Three proposed lower bounds for Be₂⁷⁺ at R = 0.62

In atomic units and in the continuum, h = −∇²/2 − 4/r₁ − 4/r₂, with the centres fixed 0.62 apart. E is its lowest level.
Test these claims.
(a) Each centre binds the electron by at most its own 1s energy, so E ≥ −8 − 8.
(b) The first atom has at least −8, and by Newton's theorem its cloud feels at most 4/0.62 from the other centre, so E ≥ −8 − 4/0.62.
(c) exp(−4r₁ − 4r₂) has the local energy −16 − 16·cos θ, with θ the angle at the electron. Where r₁ = r₂ = 0.62, θ = 60°, and the electron is mostly closer, so E ≥ −16 − 8.

Final and intermediate bounds are rounded outwards (lower ones down, upper ones up), with their coefficients and those of P rounded in the safe direction. The gap comes from the printed bounds.

1. A bound that holds. Put ξ = (r₁ + r₂)/0.62, η = (r₂ − r₁)/0.62, x = η² and ψ = (ξ + c)^σ·e^(−pξ)P(x), with σ = 4.96/(2p) − 1. Then hψ/ψ + 2p²/0.62² = (GP/P − f)/(2r₁r₂), where y = 1/(ξ + c),
f = σ[2pc + σ + 1 − 2(p(c² − 1) + cσ)y + (σ − 1)(c² − 1)y²] and GP = (1 − x)(p²P − 2P′ − 4xP″) + 4xP′.
By Barta's inequality, P > 0 and GP ≥ P·max f prove that h is at least −2p²/R², with R the distance between the centres. P comes from the power series, and a polynomial is nonnegative on [0, 1] if its coefficients' running sums are.
At p = 1.76, σ = 4.96/3.52 − 1 ≈ 0.40909, and c = 0.9 gives f ≤ 1.873 − 0.027y + 0.046y² ≤ 1.873 for 0 < y ≤ 1/1.9.
P = 1 + 0.6x + 0.1x² has GP − 1.873P = 0.0246 + 0.03716x + 0.2639x² − 0.30976x³, with running sums 0.0246, 0.06176, 0.32566, 0.0159.
So E ≥ −2·1.76²/0.62² = −15488/961 ≥ −16.117.

2. A trial state. Take e^(−1.6ξ)Y with Y = 1 + 0.7η². The volume element is (ξ² − η²)dξ dη. So for charges Z₁ and Z₂ and a decay rate w in ξ, ⟨h⟩ = 2⟨w²(ξ² − 1) + (1 − η²)Y′²/Y² − R(Z₁ + Z₂)ξ − R(Z₁ − Z₂)η⟩/(R²⟨ξ² − η²⟩), with separate averages over ξ and η. The weight e^(−3.2ξ) on ξ > 1 gives ⟨ξ⟩ = 21/16 and ⟨ξ²⟩ = 233/128. Also
Y² = 1 + 1.4η² + 0.49η⁴ and (1 − η²)Y′² = 1.96η² − 1.96η⁴.
The weight Y² has mean 2347/1500 on |η| < 1, and gives ⟨η²⟩ = 1025/2347 and ⟨(1 − η²)Y′²/Y²⟩ = 392/2347. So
⟨h⟩ ≈ 2(1.6²·0.82031 + 0.167022 − 4.96·1.3125)/(0.62²(1.82031 − 0.436728)), and ⟨h⟩ ≤ −15.955.

3. The claims.
(a) comes to −16, which the bounds here don't decide. The argument fails. Each 1s energy uses the whole kinetic energy, and h has it only once.
(b) comes to −14.452 (rounded down), and is false: the trial state lies at least 1.503 below it. Newton's theorem needs a spherical cloud, and the electron can move towards the other centre.
(c) comes to −24. That's true, as E ≥ −16.117, but the argument fails. Barta's bound needs the least local energy anywhere, however unlikely the place. On the axis beyond either centre θ = 0, which gives −32.

Result: −16.117 ≤ E ≤ −15.955. The gap is 1.0% of the trial state's total binding, 15.955.